Temple and Schur bounds for Cu₃Ni₂ as an open chain of 5

Sites 1, 3, 5 are Cu²⁺ (s = 1/2); sites 2, 4 are Ni²⁺ (s = 1). H = Σ J Sᵢ·Sⱼ over 4 bonds (model values, cm⁻¹):
J = 40 on 2–3, 3–4
J = 36 on 4–5
J = 35 on 1–2
Bound E(S), the lowest energy of total spin S, and find the ground state's spin.

Bounds are rounded outwards (lower ones down, upper ones up), and the squared elements w and the terms of Schur's sum are rounded up. Errors and differences come from the printed numbers.

With S(…) summing spins, H is H₀ = 35 S₁·S₂ + 36 S₄·S₅ + 40 S(1,2,4,5)·S₃ plus V = −40 S₁·S₃ − 40 S₃·S₅. If S(1,2), S(4,5) and S(1,2,4,5) have spins a, b and c, H₀ has Kambe's levels ε = 17.5 a(a+1) + 18 b(b+1) − 20 c(c+1) + 20 S(S+1) − 112.625. Piece by piece,
  −40 S₁·S₃ ≥ −40×(1/2)×(1/2) = −10
  −40 S₃·S₅ ≥ −40×(1/2)×(1/2) = −10
So V ≥ −10 − 10 = −20.

By Weyl, a sector's nth level is at least its nth ε − 20; ρ is this bound for n = 2. Its first Kambe state has ⟨H⟩ = η ≥ E, where each bond of V adds J × projection factors × the dot product of the groups it joins. V's squared elements w to other states follow from 6j symbols, and only nonzero ones are listed. Temple gives E ≥ η − Σw/(ρ − η) if η < ρ. The Schur complement gives E ≥ L if L < ρ and Σ w/(ε − 20 − L) ≤ η − L.

S = 1/2, 6 multiplets: (a, b, c) = (1/2, 1/2, 1) at ε = −111, (1/2, 1/2, 0) at −71, (3/2, 1/2, 1) at −58.5, (1/2, 3/2, 1) at −57, …
  η = −111 − 40×(−1/6)×(−1) − 40×(−1/6)×(−1) = −373/3, between −124.334 and −124.333, and ρ = −91.
  To (3/2, 1/2, 1) at −58.5: w = 40²×1/18 < 88.89
  To (1/2, 3/2, 1) at −57: w = 40²×1/18 < 88.89
  Temple: E ≥ −124.334 − 177.78/33.333 ≥ −129.67.
  Schur: L = −127.89 works, as 88.89/49.39 + 88.89/50.89 ≤ 1.8 + 1.747 = 3.547 ≤ 3.556.

S = 3/2, 7 multiplets: (a, b, c) = (3/2, 1/2, 2) at ε = −78.5, (1/2, 3/2, 2) at −77, (1/2, 1/2, 1) at −51, (3/2, 3/2, 2) at −24.5, …
  η = −78.5 − 40×(1/4)×(−3/2) − 40×(−1/12)×(−3/2) = −68.5, and ρ = −97.
  To (1/2, 1/2, 1) at −51: w = 40²×5/24 < 333.4
  To (3/2, 3/2, 2) at −24.5: w = 40²×1/16 = 100
  To (3/2, 1/2, 1) at 1.5: w = (−40 − 40)²×5/192 < 166.7
  To (3/2, 3/2, 1) at 55.5: w = 40²×1/48 < 33.34
  Temple fails, as η ≥ ρ.
  Schur: L = −97.01 works, as 333.4/26.01 + 100/52.51 + 166.7/78.51 + 33.34/132.51 ≤ 12.819 + 1.905 + 2.124 + 0.252 = 17.1 ≤ 28.51. Only L < ρ stops L from rising, although V doesn't couple the first state to the second.

Diagonalization certifies −126.41572 ≤ E(1/2) ≤ −126.41571. Errors from that upper end, relative to η − E ≈ −124.333 + 126.41571 = 2.08271, with Schur and Ritz keeping the lowest Kambe states exactly:
  Weyl: ≥ −131 (220%)
  Temple: ≥ −129.67 (156%)
  1 state: ≥ −127.89 (71%), ≤ −124.333 (100%)
  2 states: ≥ −127.89 (71%), ≤ −124.333 (100%)
  3 states: ≥ −127.18 (37%), ≤ −125.41 (48%)
  5 states: ≥ −126.41572 (<0.01%), ≤ −126.41571 (<0.01%)
Second-order perturbation theory, −124.333 − 88.89/52.5 − 88.89/54 ≈ −127.67, is too low by 60% of η − E.

For other spins Weyl gives E(5/2) ≥ −64.5 from (3/2, 3/2, 3), E(7/2) ≥ 75.5 from (3/2, 3/2, 3). So S = 1/2 is lowest, by between −97.01 + 126.41571 = 29.40571 and −68.5 + 126.41572 = 57.91572 cm⁻¹.